The Hartree–Fock weight in anisole, from energy moments

Anisole, C₇H₈O, has the SMILES COc1ccccc1, whose order numbers its heavy atoms. Its heavy atoms are held planar, with these (x, y, z) in Å and their images under x → −x: C1 (0, 0.23, 2.69), O2 (0, −0.78, 1.70), C3 (0, −0.40, 0.39), C4 (0, 0.92, −0.06), C5 (0, 1.19, −1.43), C6 (0, 0.15, −2.36), C7 (0, −1.17, −1.91), C8 (0, −1.45, −0.55), H on C1 (0.89, 0.87, 2.62), H on C1 (0, −0.28, 3.65). The other hydrogens lie on the outer bisectors, with C–H = 1.09 Å. π means odd in x. Ĥ is the Coulomb Hamiltonian of 8 of its 10 valence π electrons (50 electrons in all are frozen) in 8 orbitals: π₂² π₃² π₄² π₅² of Hartree–Fock (RHF) in 6-31G, and the 4 virtual π combinations closest to the STO-3G space. Its rounded integrals define a finite-basis problem, not the continuum one. Energies are in mEh, with totals counted from E(RHF) = −344.447 Eh. The Fock levels are π₂ −525 (19% on C3), π₃ −463 (32% on O2), π₄ −340, π₅ −309 (29% on C6), π₆ 232 (32% on C5), π₇ 238 (33% on C3), π₈ 459 (17% each on C6 and C7) and π₉ 643 (51% on H). Percentages are uncertified weights of orbitals on atoms (all H together) and, below, of vectors in excitations i → a of the RHF determinant (only the largest are listed).

ψ is the lowest of 1764 ¹A′ states (in Cs), with energy E₀. Bound w = |⟨Φ|ψ⟩|², for the RHF determinant Φ, from its Lanczos coefficients a_k (diagonal) and b_k, which encode its energy moments, and a sharp floor under the second level. Bounds are rounded outwards. Widths are taken from the printed bounds; other table entries, intermediate steps and diagnostics use unrounded values.

As exceptions, (V/D)², the share of the variance and the share of the slack come from the printed numbers.

The second ¹A′ level (36% π₅ → π₆), rounded down, is β = 164. A verified Cholesky factorization of Ĥ − β plus a rank-one term proves that only ψ lies below it (this step needs the whole matrix, and is not timed below). So w is Φ's whole weight below 164. These are the heaviest excitations in ψ, each with the norm V and mean energy D of its part of ĤΦ, and the first-order weight (V/D)² (all uncertified):
excitation | coupling V | energy D | (V/D)² | weight in ψ
π₄ π₅ → π₆ π₇ | 93 | 771 | 0.015 | 0.018
π₄² → π₆² | 76 | 678 | 0.013 | 0.013
π₅² → π₇² | 69 | 655 | 0.011 | 0.012
π₃ π₄ → π₆ π₈ | 56 | 1168 | 0.0023 | 0.0053
π₂ π₄ → π₆ π₈ | 52 | 1221 | 0.0018 | 0.0044

Their V² make up 44% of the variance, b₁² = 238.83². With a₁ = 0, Cantelli's inequality gives w ≥ 164²/(164² + 238.83²) ≈ 0.320. Next, a₂ = 926.42, so the Ritz values are 463.21 ∓ √(463.21² + 238.83²) = −57.95 and 984.37. As E₀ is below the first, averaging (Ĥ − 984.37)² in Φ gives w ≤ (238.83² + 984.37²)/1042.32² ≈ 0.945 (Gauss). For the other side, the pivots of the Lanczos matrix minus β start from d₁ = −164, with d₂ = 926.42 − 164 + 238.83²/164 = 1110.2. Closing the chain with a* = β + b₂²/d₂ = 164 + 481.29²/1110.2 = 372.6 makes β an eigenvalue, with the levels −104.6, 164 and 1239.6 (Gauss–Radau) and the lowest eigenvector (1, −0.4378, 0.4415). No spectrum with these moments has less weight below β (Chebyshev–Markov–Stieltjes), so w ≥ 1/(1 + 0.4378² + 0.4415²) ≈ 0.721.

Repeating this for 8 steps (10 ms to find a_k and b_k), the lowest levels also enclose E₀ (Lehmann, Ritz). The last column uses the uncertified w = 0.90317:
k | a_k | b_k | d_k | a* | E₀ ≥ | E₀ ≤ | w ≥ | w ≤ | width/(1 − w)
1 | 0 | 239 | −164 | −184 | −347.8 | 0 | 0.320 | 1 | 7.0
2 | 926 | 481 | 1110 | 373 | −104.6 | −57.9 | 0.721 | 0.945 | 2.3
3 | 1433 | 729 | 1061 | 665 | −79.7 | −67.8 | 0.840 | 0.919 | 0.82
4 | 1941 | 837 | 1276 | 713 | −73.6 | −70.4 | 0.882 | 0.908 | 0.27
5 | 2217 | 985 | 1504 | 809 | −71.87 | −71.00 | 0.8960 | 0.9044 | 0.087
6 | 2839 | 995 | 2030 | 652 | −71.32 | −71.13 | 0.9015 | 0.9035 | 0.021
7 | 2617 | 1048 | 1966 | 723 | −71.198 | −71.161 | 0.90285 | 0.90330 | 0.0046
8 | 2004 | 1067 | 1282 | 1052 | −71.181 | −71.168 | 0.90306 | 0.90324 | 0.0019

At k = 3, 80% of the slack is in the lower bound, whose spectrum puts 0.11 at 164. The true second level has 1.7×10⁻⁵, and the heaviest excited levels have 0.053 at 466 (16% π₄ π₅ → π₆ π₇), 0.0043 at 501 (31% π₂ → π₇) and 0.0033 at 953 (27% π₃ π₅ → π₇ π₈), uncertified. Lowering β to 46 or −24 would leave w ≥ 0.690 or 0.287. Knowing E₀ = −71.17 would give Eckart's w ≥ 164/235.17 ≈ 0.697, and Gordon's w ≤ 1/(1 + (71.17/238.83)²) ≈ 0.919, and then [0.869, 0.907] at k = 2, [0.8946, 0.9038] at k = 3 and [0.9010, 0.9033] at k = 4.

Varying C1–O2 (moving its two sides rigidly), with new orbitals each time:
C1–O2 | b₁ | a₂ | b₂ | β | w ≥ (Cantelli) | w at k = 2 | w later | heaviest excitation
1.20 Å | 244 | 939 | 484 | 162 | 0.305 | [0.715, 0.944] | [0.8996, 0.9015] at k = 6 | 1.3% π₄ π₅ → π₆ π₇
1.41 Å | 239 | 926 | 481 | 164 | 0.320 | [0.721, 0.945] | [0.9015, 0.9035] at k = 6 | 1.8% π₄ π₅ → π₆ π₇
1.60 Å | 234 | 906 | 470 | 166 | 0.333 | [0.728, 0.945] | [0.9025, 0.9047] at k = 6 | 2.0% π₄ π₅ → π₆ π₇
1.70 Å | 233 | 891 | 457 | 166 | 0.337 | [0.733, 0.944] | [0.9025, 0.9049] at k = 6 | 2.1% π₄ π₅ → π₆ π₇